Ground-state bootstrap of four capacitively coupled Josephson junctions

Superconducting islands 1, 2, 3 and 4 and the ground, 0, are joined by the junctions 1–2, 1–3 (area 0.75), 1–4 and 3–0. A junction of the default area, 1, has capacitance C and Josephson energy 1, in units of e²/2C. A further capacitance C joins each of 1–0, 2–0, 3–0 and 4–0. H = 4nᵀc⁻¹n + V, where c is the capacitance matrix in units of C, nⱼ = −i ∂/∂φⱼ counts Cooper pairs, with no cut-off, and
  V = −cos φ₃ − cos(φ₁ − φ₄) − 0.75 cos(φ₁ − φ₃) − cos(φ₁ − φ₂).
Bound the ground energy E₀ on both sides.

Bounds, including derived ones, are rounded outwards (lower ones down, upper ones up). Gaps and growth factors come from the printed numbers.

Here c = [3.75, −1, −0.75, −1; −1, 2, 0, 0; −0.75, 0, 2.75, 0; −1, 0, 0, 2], so the charging energy is (44n₁² + 44n₁n₂ + 24n₁n₃ + 44n₁n₄ + 67n₂² + 12n₂n₃ + 22n₂n₄ + 44n₃² + 12n₃n₄ + 67n₄²)/28. The ground state is invariant under (φ₁, φ₂, φ₃, φ₄) → (−φ₁, −φ₂, −φ₃, −φ₄) and (φ₂, φ₄) → (φ₄, φ₂). For an angle θ, write i[H, θ] = 2κm with [θ, m] = i, and V′ = i[m, V]. The stationarity of m sin tθ is the recursion 2κt⟨m cos tθ m⟩ = ⟨V′ sin tθ⟩ − ½κt³⟨cos tθ⟩. For instance, at t = 1:
  θ = φ₁ − φ₄: κ = 67/28, m = (22n₁ + 11n₂ + 6n₃ − 45n₄)/67, V′ = (6 sin φ₃ + 67 sin(φ₁ − φ₄) + 12 sin(φ₁ − φ₃) + 11 sin(φ₁ − φ₂))/67
    ⟨m cos θ m⟩ = (1876 − 4489⟨cos(φ₁ − φ₄)⟩ + 308⟨cos(φ₂ − φ₄)⟩ + 336⟨cos(φ₃ − φ₄)⟩ − 168⟨cos(φ₁ + φ₃ − φ₄)⟩ + 168⟨cos(φ₁ − φ₃ − φ₄)⟩ − 1876⟨cos(2φ₁ − 2φ₄)⟩ − 336⟨cos(2φ₁ − φ₃ − φ₄)⟩ − 308⟨cos(2φ₁ − φ₂ − φ₄)⟩)/17956
  θ = φ₁ − φ₃: κ = 16/7, m = 0.5n₁ + 0.25n₂ − 0.5n₃ + 0.25n₄, V′ = −0.5 sin φ₃ + 0.25 sin(φ₁ − φ₄) + 0.75 sin(φ₁ − φ₃) + 0.25 sin(φ₁ − φ₂)
    ⟨m cos θ m⟩ = (21 + 14⟨cos φ₁⟩ − 64⟨cos(φ₁ − φ₃)⟩ + 7⟨cos(φ₂ − φ₃)⟩ + 7⟨cos(φ₃ − φ₄)⟩ − 14⟨cos(φ₁ − 2φ₃)⟩ − 7⟨cos(2φ₁ − φ₃ − φ₄)⟩ − 21⟨cos(2φ₁ − 2φ₃)⟩ − 7⟨cos(2φ₁ − φ₂ − φ₃)⟩)/256

For a real periodic F, H is the local energy ε = (H exp F)/exp F plus a positive form in the operators ∂ⱼ − ∂ⱼF. Take
  F = 0.4 cos φ₃ + 0.3 cos(φ₁ − φ₄) + 0.2 cos(φ₁ − φ₃) + 0.3 cos(φ₁ − φ₂)
  ∂₁F = −0.3 sin(φ₁ − φ₄) − 0.2 sin(φ₁ − φ₃) − 0.3 sin(φ₁ − φ₂)
  ∂₂F = 0.3 sin(φ₁ − φ₂)
  ∂₃F = −0.4 sin φ₃ + 0.2 sin(φ₁ − φ₃)
  ∂₄F = 0.3 sin(φ₁ − φ₄)
  ε = (−2166 − 512 cos φ₁ − 2080 cos φ₃ − 1580 cos(φ₁ − φ₄) − 1640 cos(φ₁ − φ₃) − 1580 cos(φ₁ − φ₂) − 198 cos(φ₂ − φ₄) − 192 cos(φ₂ − φ₃) + 704 cos 2φ₃ − 192 cos(φ₃ − φ₄) + 144 cos(φ₁ + φ₃ − φ₄) − 144 cos(φ₁ − φ₃ − φ₄) + 512 cos(φ₁ − 2φ₃) + 144 cos(φ₁ − φ₂ + φ₃) − 144 cos(φ₁ − φ₂ − φ₃) + 603 cos(2φ₁ − 2φ₄) + 192 cos(2φ₁ − φ₃ − φ₄) + 256 cos(2φ₁ − 2φ₃) + 198 cos(2φ₁ − φ₂ − φ₄) + 192 cos(2φ₁ − φ₂ − φ₃) + 603 cos(2φ₁ − 2φ₂))/5600
A sum of squares proves ε ≥ −1.42, so E₀ ≥ −1.42.

At level L, an operator O combines products of up to L of V's exponentials, and of up to L − 1 with one nⱼ. Every state has ⟨O†O⟩ ≥ 0, and the ground state is stationary and has ⟨O†[H, O]⟩ ≥ 0 too. The least and greatest ⟨H⟩ that they allow bound E₀, by exactly checked semidefinite duals. The gap is from the lower bound to the best trial energy, relative to the energy gained from V, −E₀ ≈ 0.802.

L | operators | lower, from ⟨O†O⟩ alone | lower | upper | gap | seconds
1 | 13 | −1.234 | −0.967 | none | 0.21 | 0.1
2 | 77 | −0.834 | −0.8077 | 1.674 | 0.0077 | 10

Trial states give E₀ ≤ −0.365 (a product state) and E₀ ≤ −0.8015 (all |nⱼ| ≤ 6). The bootstrap's upper bound can't pass about −0.24, the ground energy with n shifted by (0.5, 0.5, 0.5, 0.5), whose commutators are the same. With constraints left out at level 2:

restriction | lower | distance from the best trial energy grows by
no exponential multiplies an nⱼ | −0.836 | ×5.6
⟨O†[H, O]⟩ ≥ 0 only at level 1, stationarity kept | −0.828 | ×4.3
no new operator uses φ₁ − φ₄ or φ₁ − φ₂ | −0.868 | ×11
no new operator uses φ₁ − φ₃ | −0.847 | ×7.3
no new operator uses φ₃ | −0.865 | ×10

The constraints bound other means too. The last two columns are uncertified.

mean of | certified at level 2, with ⟨H⟩ ≤ the trial energy | an optimum of ⟨O†O⟩ ≥ 0 at level 1 | product state
cos(φ₁ − φ₂) | [0.353, 0.398] | 0.49 | 0.067
cos(φ₁ − φ₃) | [0.309, 0.386] | 0.48 | 0.23
cos φ₃ | [0.479, 0.552] | 0.59 | 0.56
n₁² | [0.185, 0.230] | 0.19 | 0.089
n₁n₂ | [−0.080, −0.062] | −0.065 | 0 within 10⁻⁴
n₄² | [0.067, 0.088] | 0.084 | 0.014

O = −sin φ₃ + 0.1 sin(φ₁ − φ₄) − 0.4 sin(φ₁ − φ₃) + 0.1 sin(φ₁ − φ₂) has zero mean, ⟨O[H, O]⟩ ≤ 0.907 and ⟨O²⟩ ≥ 0.444, so E₁ − E₀ ≤ 2.043 (diagonalization gives 1.274).